16 free fermions in a polyomino of 16 squares

· · A · ·
B C D E F
G H I J K
L M N O P

A to P are unit squares. Spinless fermions fill the lowest 16 levels λₙ of the continuum −∇² in their union, which has hard walls. Bound each level and the total energy. Is Weyl's two-term formula a bound?

Bounds are rounded outwards (lower ones down, upper ones up). Gaps and percentages come from the printed numbers.

With area 16, the Li–Yau bound on the sum is 2π×16²/16 ≥ 100.5. Cutting the region into rectangles, and freeing each side that isn't entirely wall, lowers every level. A rectangle's levels are π² times the sum of (half-waves/length)² along x and y:

piece | size | hard on | levels/π²
A | 1×1 | left, right, top | 1 + (1/2)² = 5/4; too high: 1 + (3/2)² = 13/4
BCDEFGHIJKLMNOP | 5×3 | left, right, bottom | (1/5)² + (1/6)² = 61/900; (2/5)² + (1/6)² = 169/900; (1/5)² + (1/2)² = 29/100; (3/5)² + (1/6)² = 349/900; (2/5)² + (1/2)² = 41/100; (3/5)² + (1/2)² = 61/100; (4/5)² + (1/6)² = 601/900; (1/5)² + (5/6)² = 661/900; (2/5)² + (5/6)² = 769/900; (4/5)² + (1/2)² = 89/100; 1 + (1/6)² = 37/36; (3/5)² + (5/6)² = 949/900; 1 + (1/2)² = 5/4; (4/5)² + (5/6)² = 1201/900; (1/5)² + (7/6)² = 1261/900; too high: (6/5)² + (1/6)² = 1321/900

Hard partitions raise every level:

piece | size | levels/π²
A | 1×1 | too high: 1 + 1 = 2
BCDEFGHIJKLMNOP | 5×3 | (1/5)² + (1/3)² = 34/225; (2/5)² + (1/3)² = 61/225; (3/5)² + (1/3)² = 106/225; (1/5)² + (2/3)² = 109/225; (2/5)² + (2/3)² = 136/225; (4/5)² + (1/3)² = 169/225; (3/5)² + (2/3)² = 181/225; (1/5)² + 1 = 26/25; (4/5)² + (2/3)² = 244/225; 1 + (1/3)² = 10/9; (2/5)² + 1 = 29/25; (3/5)² + 1 = 34/25; 1 + (2/3)² = 13/9; (6/5)² + (1/3)² = 349/225; (4/5)² + 1 = 41/25; (1/5)² + (4/3)² = 409/225

Crouzeix–Raviart levels μₙ on triangles of diameter at most h give 1/λₙ ≤ 1/μₙ + (0.1893h)² (Liu). This proves λ₂₃ ≥ 22.9, which lets the Lehmann–Goerisch method turn 22 piecewise polynomial Ritz functions into lower bounds. Level by level, there are four lower bounds and two upper ones:

n | ≥ cut | ≥ enclosing 5×4 box | ≥ Liu | ≥ Lehmann | ≤ Ritz | ≤ partitioned
1 | 0.66 | 1.01 | 1.43 | 1.44218 | 1.44219 | 1.50
2 | 1.85 | 2.19 | 2.66 | 2.67333 | 2.67334 | 2.68
3 | 2.86 | 2.86 | 4.42 | 4.45861 | 4.45863 | 4.65
4 | 3.82 | 4.04 | 4.66 | 4.68335 | 4.68336 | 4.79
5 | 4.04 | 4.16 | 5.92 | 5.95531 | 5.95532 | 5.97
6 | 6.02 | 5.94 | 7.35 | 7.40447 | 7.40449 | 7.42
7 | 6.59 | 6.02 | 7.57 | 7.64401 | 7.64403 | 7.94
8 | 7.24 | 6.93 | 9.37 | 9.47941 | 9.47946 | 10.27
9 | 8.43 | 7.13 | 10.54 | 10.66485 | 10.66487 | 10.71
10 | 8.78 | 8.78 | 10.84 | 10.93369 | 10.93374 | 10.97
11 | 10.14 | 9.10 | 11.31 | 11.42429 | 11.42434 | 11.45
12 | 10.40 | 10.26 | 12.23 | 12.39123 | 12.39131 | 13.43
13 | 12.33 | 10.48 | 13.85 | 14.03848 | 14.03856 | 14.26
14 | 12.33 | 11.44 | 14.78 | 15.00606 | 15.00620 | 15.31
15 | 13.17 | 11.86 | 15.11 | 15.28995 | 15.29026 | 16.19
16 | 13.82 | 12.33 | 15.82 | 16.09229 | 16.09243 | 17.95

Below, bracketing sums the cut and partitioned columns, and the finer Liu row and the last row sum theirs. The other rows are separate runs. Rows with a polynomial degree use Lehmann–Goerisch and Ritz, on meshes that are plain or graded towards the re-entrant corners. Liu's totals are compared with the last upper bound.

method | size | total ≥ | total ≤ | gap/upper | time
bracketing | 2 and 2 pieces | 122 | 156 | 22% | –
Liu, h = 0.50 | 366 edges | 127.9 | – | 14% | 50 ms
Liu, h = 0.13 | 6072 edges | 147.8 | – | 1.2% | 0.6 s
degree 2 | 111 functions | no bound, as Ritz value 22 is 23.44 | 155.5 | – | 6 ms
degree 3 | 262 functions | 148.7 | 150.1 | 0.93% | 30 ms
degree 3, graded | 466 functions | 149.11 | 149.93 | 0.55% | 50 ms
degree 5, graded | 1916 functions | 149.5815 | 149.5826 | 0.00074% | 0.1 s

With perimeter 18, Weyl's (16λ − 18√λ)/(4π) = n − 1/2 gives 1.97, 3.19, 4.29, 5.35, 6.37, 7.37, 8.36, 9.33, 10.3, 11.2, 12.2, 13.1, 14.0, 15.0, 15.9, 16.8. It is over 0.6% too high for n = 1, 2, 4, 5, 7, 10, 11, 12, 15 and 16 and over 0.6% too low for n = 3, 8 and 9, so it bounds the levels from neither side. Its total is 155.